From density inequalities to an energy bound: Np¹²⁺

The neptunium ion Np¹²⁺ has 81 electrons and a fixed nucleus, with H = Σᵢ(−½∇ᵢ² − 93/rᵢ) + W (continuum, nonrelativistic, atomic units), where W sums 1/rᵢⱼ over 3240 pairs. A state with density ρ has kinetic energy T ≥ K∫ρ^(5/3) with K = 2.235 (Lieb–Thirring, with Frank, Hundertmark, Jex and Nam's constant), and ⟨W⟩ ≥ D(ρ) − C∫ρ^(4/3) with C = 1.68 (Lieb–Oxford), where D is the Hartree energy. Use them to bound Np¹²⁺'s lowest energy E.

Bounds are rounded outwards (lower ones down, upper ones up). Gaps and percentages come from the printed numbers.

The Hartree–Fock determinant [Xe] 4f¹⁴ 5d¹⁰ 5f 6s² ²F° gives E ≤ −26296. It has T = 26296 against K∫ρ^(5/3) = 19572, and a repulsion 433 below its Hartree energy against the allowance C∫ρ^(4/3) = 948 (ρ spherically averaged). So Lieb–Thirring gives away 6724, or 26% of T, and Lieb–Oxford 515.

Without W, Lieb–Thirring gives E ≥ −1.471 × 93² × 81^(1/3) ≥ −55048, where the exact shells give −93²(2/2 + 8/8 + 18/18 + 32/32 + 21/50) ≥ −38229. To keep W, use D(ρ) ≥ ∫Vρ − D(σ), which drops D(ρ − σ) ≥ 0. Here σ is a sum of Gaussians of charges q and radii a, with the potential V = Σq erf(r/a)/r. Then E ≥ 81μ − D(σ) + ∫min[Kρ^(5/3) − Cρ^(4/3) − (93/r − V + μ)ρ], minimized over ρ at each point. With (q, a) = (1.8, 0.0087), (9.8, 0.042), (28.3, 0.13), (40.7, 0.4) and μ = −11, E ≥ −39909. That is still 1680 below the bare shells.

Instead, apply Lieb–Thirring only to a share ε of T, just to tame the concave term, and keep the rest exact. As f(ρ) = εKρ^(5/3) − Cρ^(4/3) ≥ −C²ρ/(4εK), that costs about εT + 81C²/(4εK) = 26296ε + 25.6/ε, which suggests ε ≈ 0.031. The full bound is best at ε = 0.03, which leaves 81 electrons in h = −0.485∇² − 93/r + V − C²/(0.12K), a shift of about 10.5. Then (q, a) = (1.2, 0.0091), (5.1, 0.036), (14.5, 0.096), (34, 0.26), (25.8, 0.69) gives D(σ) ≤ 9730.51 (the unrounded sum of self-energies near 63.1, 288, 874, 1774, 385 and cross terms near 186, 204, 177, 50.6, 814, 745, 215, 2007, 606, 1342) and, per electron, the lower bounds 1s² −3877.45, 2s² −683.21, 2p⁶ −660.76, 3s² −183.81, 3p⁶ −173.00, 3d¹⁰ −152.90, 4s² −58.32, 4p⁶ −53.40, 4d¹⁰ −44.25, 4f¹⁴ −31.66, 5s² −25.54, 5p⁶ −23.63, 5d¹⁰ −20.30, 6s² −17.18, 6p −16.51, so E ≥ −17790.01 − 9730.51 ≥ −27521.

A better line under f is a tangent to its convex envelope g, taken at the local value of σ: f(ρ) ≥ g(σ) + g′(σ)(ρ − σ). For ε = 0.045, g = f above ρ = (C/(2εK))³ = 583, where the determinant has about 22 electrons. Now h = −0.4775∇² − 93/r + V + g′(σ), with (q, a) = (0.17, 0.0049), (1.2, 0.011), (5.2, 0.038), (14.6, 0.098), (34, 0.26), (25.6, 0.69). The tables give its terms at a few radii (adding V's parts as rounded), and then its filled levels beside the unscreened ones.

r | σ | V | g′(σ)
0.01 | 93900 | 17 + 96 + 151 + 168 + 147 + 42 = 621 | 244
0.03 | 12100 | 6 + 40 + 128 + 163 + 147 + 42 = 526 | 36.9
0.1 | 1310 | 2 + 12 + 52 + 124 + 141 + 42 = 373 | −4.44
0.3 | 104 | 0.6 + 4.0 + 17.3 + 48.7 + 101.7 + 39.4 = 211.7 | −7.02
1 | 1.71 | 0.2 + 1.2 + 5.2 + 14.6 + 34.0 + 24.6 = 79.8 | −7.02
3 | under 0.001 | 0.06 + 0.40 + 1.73 + 4.87 + 11.33 + 8.53 = 26.92 | −7.02

subshell | electrons | −93²/(1.91n²) | determinant's orbital energy | level ≥
1s | 2 | −4528 | −3808 | −3736.75
2s | 2 | −1132 | −674 | −664.74
2p | 6 | −1132 | −652 | −645.33
3s | 2 | −503 | −178 | −178.21
3p | 6 | −503 | −167 | −168.52
3d | 10 | −503 | −147 | −150.11
4s | 2 | −283 | −51.8 | −54.34
4p | 6 | −283 | −46.7 | −49.72
4d | 10 | −283 | −37.3 | −40.97
4f | 14 | −283 | −24.1 | −28.67
5s | 2 | −181 | −17.0 | −21.89
5p | 6 | −181 | −14.9 | −20.06
5d | 10 | −181 | −11.1 | −16.81
6s | 2 | −126 | −7.08 | −13.59
5f | 1 | −181 | −6.94 | −12.99

With D(σ) ≤ 9814.99 (the unrounded sum of self-energies near 2.35, 52.2, 284, 868, 1774, 379 and cross terms near 19.1, 26.0, 28.5, 25.1, 7.12, 178, 200, 177, 50.2, 815, 759, 217, 2016, 605, 1332) and ∫[σg′(σ) − g(σ)] ≤ 336.30, E ≥ −17134.09 − 9814.99 − 336.30 ≥ −27286. Other shares, with σ refitted, give:

ε | constant shift: E ≥ | tangent: E ≥ | gain
0.01 | −28687 | −28681 | 6
0.02 | −27675 | −27612 | 63
0.09 | −28711 | −27489 | 1222
0.2 | −32463 | −28291 | 4172

Evaluating each step in the determinant splits the gap (uncertified):

step | constant, ε = 0.03 | tangent, ε = 0.045
Lieb–Oxford | 515 | 515
Lieb–Thirring on εT | 202 | 303
replacing f by a line | 492 | 160
D(ρ − σ) | 1 | 2
the rest (orbital relaxation, mesh and rounding) | 15 | 10

The pointwise, constant and tangent bounds miss the determinant by 52%, 4.7% and 3.8% of its energy. In the last, Lieb–Oxford causes 52% of the gap. The bound −27286 closes 92% of the bare shells' gap. Onsager's smearing, which needs no share of T, gives the best bound, E ≥ −26715. The pointwise, constant and tangent bounds took 0.2, 0.7 and 4 seconds, but the constant one started from the σ of Onsager's bound, which took 6.